Bounds on the lowest ²Σ⁺ and ⁴Σ⁺ levels of He₂H₂³⁺ (line with spacings R, 3R/2 and R, R = 1.5 bohr)

Three electrons move in the continuum around fixed nuclei: He(1), H(1), He(2) and H(2) lie on a line in that order, with spacings R, 3R/2 and R, where R = 1.5. In atomic units Ĥ = h₁ + h₂ + h₃ + 1/r₁₂ + 1/r₁₃ + 1/r₂₃, with h = −∇²/2 − 2/r_He(1) − 1/r_H(1) − 2/r_He(2) − 1/r_H(2). Energies omit the nuclear repulsion, 2·2/1.5 + 2/2.25 + 1/3.75 + 4/3.75 + 2/5.25 ≈ 5.270. The point group is C∞v, of whose rotations about the z axis only multiples of 45° are used to sort the states. In each of the sectors ²Σ⁺ (totally symmetric) and ⁴Σ⁺, the levels are E₀ ≤ E₁ ≤ …, with each multiplet counted once. Enclose E₀.

Bounds are rounded outwards (lower ones and ρ down, upper ones up). Percentage gaps come from the printed numbers.

The simplest bound unites the centres. With the hydrogen-like g_A = −∇²/2 − 6/r_A, h = (1/3)g_He(1) + (1/6)g_H(1) + (1/3)g_He(2) + (1/6)g_H(2), so dropping the repulsion and filling each g's shells gives at least −40.5 for doublets (1s² 2s) and −27 for quartets (1s 2s 2p). The states of h below −0.85 are counted by the eigenvalues above 1 of its Birman–Schwinger kernel. Expanding that in 2024 Sturmians, with a bound on the rest, shows that eigenvalue number 27 is at most 0.986, so there are only 26: 10×σ + 5×π + 2×δ + φ. Gaussian orbitals |i⟩ approximate those, and 5×σ + 3×π more allow for correlation. Bounds on their residuals prove h ≥ Σ eᵢ|i⟩⟨i| − 0.85(1 − P), where P projects on all 37. These are the main ones used below, with their radius about the centre of charge, their mean inverse distance from each kind of centre (which shows where they sit) and their e:

orbital | √⟨r²⟩ | ⟨1/r_He(1)⟩ | ⟨1/r_H(1)⟩ | ⟨1/r_He(2)⟩ | ⟨1/r_H(2)⟩ | e
1σ | 1.65 | 0.29 | 0.46 | 1.96 | 0.68 | −3.660
2σ | 2.31 | 1.85 | 0.80 | 0.33 | 0.21 | −3.465
3σ | 1.76 | 0.74 | 1.09 | 0.53 | 0.38 | −2.494
4σ | 2.85 | 0.30 | 0.42 | 0.76 | 1.13 | −2.051
1π | 2.2 | 0.38 | 0.51 | 0.54 | 0.36 | −1.890
5σ | 2.8 | 0.40 | 0.55 | 0.50 | 0.32 | −1.588
6σ | 3.3 | 0.55 | 0.40 | 0.38 | 0.26 | −1.394
1δ | 3.1 | 0.30 | 0.37 | 0.35 | 0.28 | −1.245
1φ | 4.3 | 0.23 | 0.26 | 0.26 | 0.22 | −0.865

Without repulsion a configuration has its bare energy, the sum of its e. Bazley's projection restores part of the repulsion: by Cauchy–Schwarz, 1/r₁₂ is at least the operator that is (Q r₁₂ Q)⁻¹ on a set Q of orbital pairs and 0 elsewhere. One use of it is to split Ĥ into pairs, as half the sum of hᵢ + hⱼ + 2/rᵢⱼ. Each term is then above −6.562 (³Σ⁺) as a triplet and −6.564 (¹Σ⁺) as a singlet. That gives (3/4)(−6.562 − 6.564) ≥ −9.845 for doublets, which have on average 3/2 pairs of each kind, and (3/2)(−6.562) ≥ −9.843 for quartets, whose three pairs are all triplets. With the three projected repulsions kept together, a state with an electron outside P is only known to lie above the other two electrons' bound plus that electron's −0.85. That is a ceiling on the bounds, at −6.844 − 0.85 = −7.694 for doublets and −6.840 − 0.85 = −7.690 for quartets. With all pairs in Q, the sectors with the lowest bounds are:

sector | lowest configuration | bare | configurations | E₀ ≥
²Σ⁺ | (1σ)² 2σ | −3.660 − 3.660 − 3.465 = −10.785 | 2317 | −9.201
²Π | (1σ)² 1π | −3.660 − 3.660 − 1.890 = −9.210 | 3012 | −7.928
²Δ | (1σ)² 1δ | −3.660 − 3.660 − 1.245 = −8.565 | 1999 | ceiling
²Φ | (1σ)² 1φ | −3.660 − 3.660 − 0.865 = −8.185 | 1206 | ceiling
⁴Σ⁺ | 1σ 2σ 3σ | −3.660 − 3.465 − 2.494 = −9.619 | 962 | −8.410
⁴Π | 1σ 2σ 1π | −3.660 − 3.465 − 1.890 = −9.015 | 1404 | −7.933
⁴Δ | 1σ 2σ 1δ | −3.660 − 3.465 − 1.245 = −8.370 | 914 | ceiling
⁴Φ | 1σ 2σ 1φ | −3.660 − 3.465 − 0.865 = −7.990 | 543 | ceiling

The next bare energies in ²Σ⁺ are 1σ (2σ)² at −10.590, (1σ)² 3σ at −9.814 and 1σ 2σ 3σ at −9.619. The next bare energies in ⁴Σ⁺ are 1σ 2σ 4σ at −9.176, 1σ 2σ 5σ at −8.713 and 1σ 2σ 6σ at −8.519. With Q limited to pairs of the lowest orbitals (38 s in all), the ceiling and the first two levels' bounds are:

orbitals | ²Σ⁺ ceiling | E₀ ≥ | E₁ ≥ | ⁴Σ⁺ ceiling | E₀ ≥ | E₁ ≥
2 | −7.705 | −9.350 | −9.347 | −7.702 | −9.347 | −8.904
3 | −7.698 | −9.305 | −9.131 | −7.695 | −8.897 | −8.508
4 | −7.697 | −9.288 | −9.123 | −7.693 | −8.470 | −8.432
8 | −7.697 | −9.282 | −9.119 | −7.693 | −8.470 | −8.432
11 | −7.696 | −9.261 | −9.098 | −7.692 | −8.437 | −8.150
18 | −7.695 | −9.257 | −9.093 | −7.692 | −8.432 | −8.144
26 | −7.695 | −9.252 | −9.089 | −7.691 | −8.430 | −8.137
32 | −7.695 | −9.240 | −9.062 | −7.691 | −8.418 | −8.129
37 | −7.694 | −9.201 | −9.040 | −7.690 | −8.410 | −8.114

For a normalized ψ of K symmetrized correlated Gaussians, λ = ⟨Ĥ⟩ is an upper bound and r = (Ĥ − λ)ψ is the residual. If λ < ρ ≤ E₁, then (Ĥ − E₀)(Ĥ − ρ) ≥ 0, which gives Temple's E₀ ≥ λ − ‖r‖²/(ρ − λ). Even with half its kinetic energy, h is certified to stay above −6.9. So with T the electrons' kinetic energy and any s > 0, Ĥ + c ≥ (T + s)/2 for c = 20.7 + s/2. Dividing the product by Ĥ + c discounts the residual's short wavelengths, and gives the weighted bound E₀ ≥ λ − μ(ρ + c)/(ρ − λ) for a certified μ ≥ 2⟨r|(T + s)⁻¹|r⟩. Both norms are rounded up far enough to cover the rounding of λ.

²Σ⁺ has ρ = −9.04, s = 5 and c = 23.2:

K | λ | ‖r‖² | μ | Temple's bound | weighted bound | seconds
4 | −8.934 | 9.96 | 0.215 | no bound | no bound | 0.1
8 | −9.027 | 7.83 | 0.114 | no bound | no bound | 0.3
16 | −9.077 | 5.40 | 0.0461 | −155.1 | −26.720 | 0.8
32 | −9.098 | 3.51 | 0.0225 | −69.7 | −14.592 | 2.1
64 | −9.108 | 2.53 | 0.00949 | −46.4 | −11.085 | 7.8
128 | −9.112 | 1.40 | 0.00251 | −28.6 | −9.606 | 29
256 | −9.113 | 0.721 | 0.000634 | −18.99 | −9.236 | 99

In the last row ρ − λ = 0.073, so the weighted bound subtracts 0.000634·14.16/0.073 ≤ 0.123.

⁴Σ⁺ has ρ = −8.114, s = 5 and c = 23.2:

K | λ | ‖r‖² | μ | Temple's bound | weighted bound | seconds
4 | −8.163 | 9.86 | 0.255 | −209.4 | −86.672 | 0.09
8 | −8.270 | 6.99 | 0.108 | −53.1 | −18.715 | 0.2
16 | −8.328 | 5.09 | 0.0706 | −32.2 | −13.305 | 0.6
32 | −8.361 | 4.24 | 0.0300 | −25.6 | −10.194 | 1.6
64 | −8.375 | 2.26 | 0.00987 | −17.04 | −8.946 | 6.0
128 | −8.379 | 1.28 | 0.00239 | −13.21 | −8.516 | 23
256 | −8.3801 | 0.650 | 0.000557 | −10.83 | −8.4117 | 89

In the last row ρ − λ = 0.2661, so the weighted bound subtracts 0.000557·15.086/0.2661 ≤ 0.0316.

Here are the lower bounds together. In brackets is each one's gap to the best upper bound, relative to the ionization energy (the ion's ground energy, from a separate trial function, less this level's upper bound: −6.832 + 9.113 = 2.281 for ²Σ⁺) and the mean electron repulsion (1.184 for ⁴Σ⁺).

method | ²Σ⁺ | ⁴Σ⁺
united centres | −40.5 (1376%) | −27 (1573%)
bare | −10.785 (73%) | −9.619 (105%)
pairs | −9.845 (32%) | −9.843 (124%)
Bazley, 37 orbitals | −9.201 (3.9%) | −8.410 (2.5%)
Temple | −18.99 (433%) | −10.83 (207%)
weighted | −9.236 (5.4%) | −8.4117 (2.7%)
E₀ ∈ | [−9.201, −9.113] | [−8.410, −8.3801]

⁴Σ⁺ − ²Σ⁺ is in [0.703, 0.8209], and the first row whose bound on ⁴Σ⁺ proves that order is "Bazley, 37 orbitals". Adding at least 5.269 for the centres puts ²Σ⁺ above −3.932, at least 0.915 above separated ground-state He + He⁺ + H⁺ + H⁺ (at most −(2 − 5/16)² − 2 ≤ −4.847, by a screened 1s² trial function). Adding at least 5.269 for the centres puts ⁴Σ⁺ above −3.141, at least 1.359 above separated ground-state He⁺ + He⁺ + H + H⁺ (−2 − 2 − 1/2 = −4.5). The lowest doublet is ²Σ⁺, as the same methods give ²Π ≥ −7.928 and at least −7.694 in every other sector. The lowest quartet is ⁴Σ⁺, as the same methods give ⁴Π ≥ −7.933 and at least −7.690 in every other sector. The last trial functions have these means, which are not bounds (Σ runs over the electrons or their pairs, and equivalent centres are averaged):

state | kinetic energy | r₁₂ | Σ1/rᵢⱼ | Σ1/r_He(1) | Σ1/r_H(1) | Σ1/r_He(2) | Σ1/r_H(2)
²Σ⁺ | 4.911 | 2.99 | 1.506 | 2.539 | 1.706 | 3.578 | 1.592
⁴Σ⁺ | 5.037 | 3.04 | 1.184 | 2.787 | 2.169 | 2.733 | 1.394